Bound states of a network with three attractive vertices and one lead

The wires are AB, AC, BC, BD, CE, DF, EF of length 1; BE of length 2. A half-infinite lead starts at E. A continuous ψ has the energy ∫ψ′² + Σαψ(vertex)², with α = −1 at F; α = −1/2 at B and D; α = 0 at C and E; α = 2 at A. Count the levels λ = −κ² below the continuum, and bound them.

Bounds on λ and κ are rounded outwards (lower ones down, upper ones up), and for the supersolution κ coth κℓ is rounded down and κ/sinh κℓ up. Percentages and factors come from the printed bounds, and are rounded up.

For given vertex values, named after the vertices, the least energy is approached with ψ linear on the wires and nearly constant on the leads:

4A² + 3B² + 3C² + 3D²/2 + 5E²/2 + F² − 2AB − 2AC − 2BC − 2BD − BE − 2CE − 2DF − 2EF
= 4(A − B/4 − C/4)² + (11/4)(C − 5B/11 − 4E/11)² + (24/11)(B − 11D/24 − 7E/16)² + (25/24)(D − 21E/50 − 24F/25)² + (307/200)(E − 284F/307)² − (391/307)F².

With one negative square, there is exactly one negative level.

Cutting every wire at its midpoint lowers all levels, and forcing ψ = 0 at a vertex's neighbours raises the lowest. Either way, each attractive vertex is left at the centre of a star, whose κ solves one equation.

vertex | cut star | pinned star
B | κ[3 tanh(κ/2) + tanh(κ)] = 1/2, κ ≤ 0.456 | unbound: Σ1/ℓ = 7/2 ≥ 1/2
D | κ[2 tanh(κ/2)] = 1/2, κ ≤ 0.723 | unbound: Σ1/ℓ = 2 ≥ 1/2
F | κ[2 tanh(κ/2)] = 1, κ ≤ 1.044 | unbound: Σ1/ℓ = 2 ≥ 1

So λ₁ ≥ −1.09. No pinned star binds, though the network does.

For given vertex values, the least energy plus κ²∫ψ² is a quadratic form. Its matrix Q has the diagonal α + κ×(leads) + Σκ coth κℓ and the off-diagonals −κ/sinh κℓ. At κ = 0.52, (κ coth κℓ, κ/sinh κℓ) is (1.088, 0.957) for ℓ = 1; (0.668, 0.421) for ℓ = 2. Rounded down and applied to (17, 43, 31, 86, 45, 107), Q gives

A: 4.176×17 − 0.957×(43 + 31) = 0.174
B: 3.432×43 − 0.957×(17 + 31 + 86) − 0.421×45 = 0.393
C: 3.264×31 − 0.957×(17 + 43 + 45) = 0.699
D: 1.676×86 − 0.957×(43 + 107) = 0.586
E: 3.364×45 − 0.421×43 − 0.957×(31 + 107) = 1.211
F: 1.176×107 − 0.957×(86 + 45) = 0.465

Such a positive vector with no negative row (a supersolution) makes Q positive semidefinite, so λ₁ ≥ −0.2704. In general Q has one negative pivot for each level below −κ². Take the pivots from A to F.

At κ = 0.512 they are 4.17, 3.20, 2.60, 1.34, 2.76, 0.0022, and at 0.511 the negative one is F's −0.00038, so −0.2622 ≤ λ₁ ≤ −0.2611.

Against that upper bound, κ² of the deepest cut star overstates the binding energy by at most a factor of 4.2, and the supersolution, with κ set just above the numerical ground state's, overstates it by at most 3.6%.

With R the inverse of the zero-energy form's matrix, changing one α by −1/Rᵥᵥ makes that form singular, and a level passes through zero.

vertex | α | Rᵥᵥ | the count becomes
A | 2 | 103/391 | 2 for α < −185/103 ≈ −1.80
B | −1/2 | 38/391 | 2 for α < −205/19 ≈ −10.8
C | 0 | 106/391 | 2 for α < −391/106 ≈ −3.69
D | −1/2 | −6/17 | 0 for α ≥ 7/3
E | 0 | −8/391 | 0 for α ≥ 391/8 ≈ 48.9
F | −1 | −307/391 | 0 for α ≥ 84/307 ≈ 0.274